Is there a bond in the 6hδ state of an electron and the charges 1.5 and 1?

An electron in ℝ³ has H = −½Δ − 1.5/r_A − 1/r_B in atomic units, with A and B fixed R apart. In ξ = (r_A+r_B)/R and η = (r_B−r_A)/R, the level that becomes 6h in the united atom, 6hδ, has axial angular momentum m = 2, no node in ξ and 3 nodes in η. With its energy E(R), does W = E + 1.5/R have a well, or dip under its limit at infinite R?

Bounds are rounded outwards (lower ones down, upper ones up), with the well's depth rounded down and distances after "good to" up. The percentage comes from the printed numbers.

3dδ, 4fδ, 5gδ and 6hδ never cross, so at large R they end at −1/8 (n = 3 on A), −9/128 (n = 4 on A), −1/18 (n = 3 on B) and −9/200 (n = 5 on A), 6hδ with parabolic numbers n₁ = 0, n₂ = 2. There W ≈ −0.04500 + 1/(2R) − 10/R² (uncertified), which repels at long range through the charges 1 and 0.5 of the fragments.

With E = −2p²/R², 2r_Ar_B(H−E) is the sum of X = −∂(ξ²−1)∂ + 4/(ξ²−1) + p²(ξ²−1) − 2.5Rξ on ξ > 1 and Y = −∂(1−η²)∂ + 4/(1−η²) + p²(1−η²) − 0.5Rη on |η| < 1. X's lowest eigenvalue α and Y's fourth β grow with p and cancel at the level, so 6hδ lies above a trial energy exactly when α + β > 0 there. On Laguerre and Legendre series, X and Y are diagonal plus a sum of squares. Dropping the squares beyond a cut gives exact floors under α and β, and zeroing the coefficients beyond it gives ceilings.
An uncertified scan of the curve suggests three distances, and their energies the trial value W = −0.0403, where p² = 0.75R + 0.02015R²:
R = 30, p² ≈ 40.635: α ≥ −53.3 and β ≥ 54.8, so α + β ≥ 1.5.
R = 40, p² ≈ 62.240: α ≤ −70.6 and β ≤ 70.3, so α + β ≤ −0.3.
R = 50, p² ≈ 87.875: α ≥ −87.7 and β ≥ 88.3, so α + β ≥ 0.6.
So W is under −0.0403 at 40 but above it at 30 and 50, and has a minimum between. Shorter cuts at N Laguerre and L Legendre terms show how many that takes:
N | L | W(30) ≥ | W(40) ≤ | W(50) ≥ | well? | time
2 | 5 | −0.07002 | −0.03521 | −0.14210 | undecided | 9 ms
2 | 7 | −0.04436 | −0.03939 | −0.07363 | undecided | 9 ms
2 | 9 | −0.03941 | −0.04047 | −0.04584 | undecided | 9 ms
2 | 11 | −0.03919 | −0.04059 | −0.04109 | undecided | 10 ms
3 | 13 | −0.03795 | −0.04068 | −0.03989 | yes | 10 ms

Closer triples narrow it. W(40) is at least 2.7×10⁻⁶ under W(38) and 0.00011 under W(42). W(39) is at least 7.3×10⁻⁷ under W(38.8) and 7.3×10⁻⁷ under W(39.2). W(39) is at least 6.4×10⁻⁹ under W(38.98) and 8.2×10⁻⁹ under W(39.02). So a minimum lies within 0.02 of 39, where W ≤ −0.0407.

Here are more enclosures along 6hδ. The kinetic energy T, and W's slope, which the virial theorem gives as −(W+T)/R from unrounded values, are uncertified.
R | E | W + 9/200 | T | slope
23 | [−0.0928, −0.0927] | [0.0174, 0.0176] | 0.0825 | −0.0024
31 | [−0.0871, −0.0870] | [0.0062, 0.0064] | 0.0586 | −0.00064
40 | [−0.0782, −0.0781] | [0.0043, 0.0044] | 0.0394 | 3.3×10⁻⁵
49 | [−0.0706, −0.0705] | [0.0050, 0.0052] | 0.0363 | 7.5×10⁻⁵
56.5 | [−0.0663, −0.0662] | [0.0052, 0.0054] | 0.0397 | −2×10⁻⁷
62 | [−0.0640, −0.0639] | [0.0051, 0.0053] | 0.0413 | −2.5×10⁻⁵
97 | [−0.0564, −0.0563] | [0.0040, 0.0042] | 0.0439 | −3.0×10⁻⁵

To cover the gaps between these points, note that the product RE falls as R grows, with slope −T. So a floor under E at R keeps W ≥ −0.0415 inwards as far as (RE + 1.5)/(−0.0415):
E(56.5) ≥ −0.0663 gives RW ≥ −2.24595, good to 54.2.
E(54.2) ≥ −0.0674 gives RW ≥ −2.15308, good to 51.9.
E(51.9) ≥ −0.0687 gives RW ≥ −2.06553, good to 49.8.
E(49.8) ≥ −0.0701 gives RW ≥ −1.99098, good to 48.
E(48) ≥ −0.0713 gives RW ≥ −1.9224, good to 46.4.
E(46.4) ≥ −0.0725 gives RW ≥ −1.864, good to 45.
E(45) ≥ −0.0737 gives RW ≥ −1.8165, good to 43.8.
E(43.8) ≥ −0.0747 gives RW ≥ −1.77186, good to 42.7.
E(42.7) ≥ −0.07565 gives RW ≥ −1.730255, good to 41.7.
E(41.7) ≥ −0.07657 gives RW ≥ −1.692969, good to 40.8.
In all, 26 steps reach 0, the shortest 0.74 long at R = 38.5. W ≥ −0.0409 takes 56 steps (0.5 s). W ≥ −0.04073 takes 147 steps (2.0 s).

So the least W for R ≤ 56.5 is in [−0.04073, −0.0407], a gap of 2.9% of the depth 0.00102 that comes next. Leaving the well outwards costs at least 0.00102 hartree, as W(56.5) ≥ −0.03968. Its bottom is at least 0.0042 above −9/200, so this well is only metastable.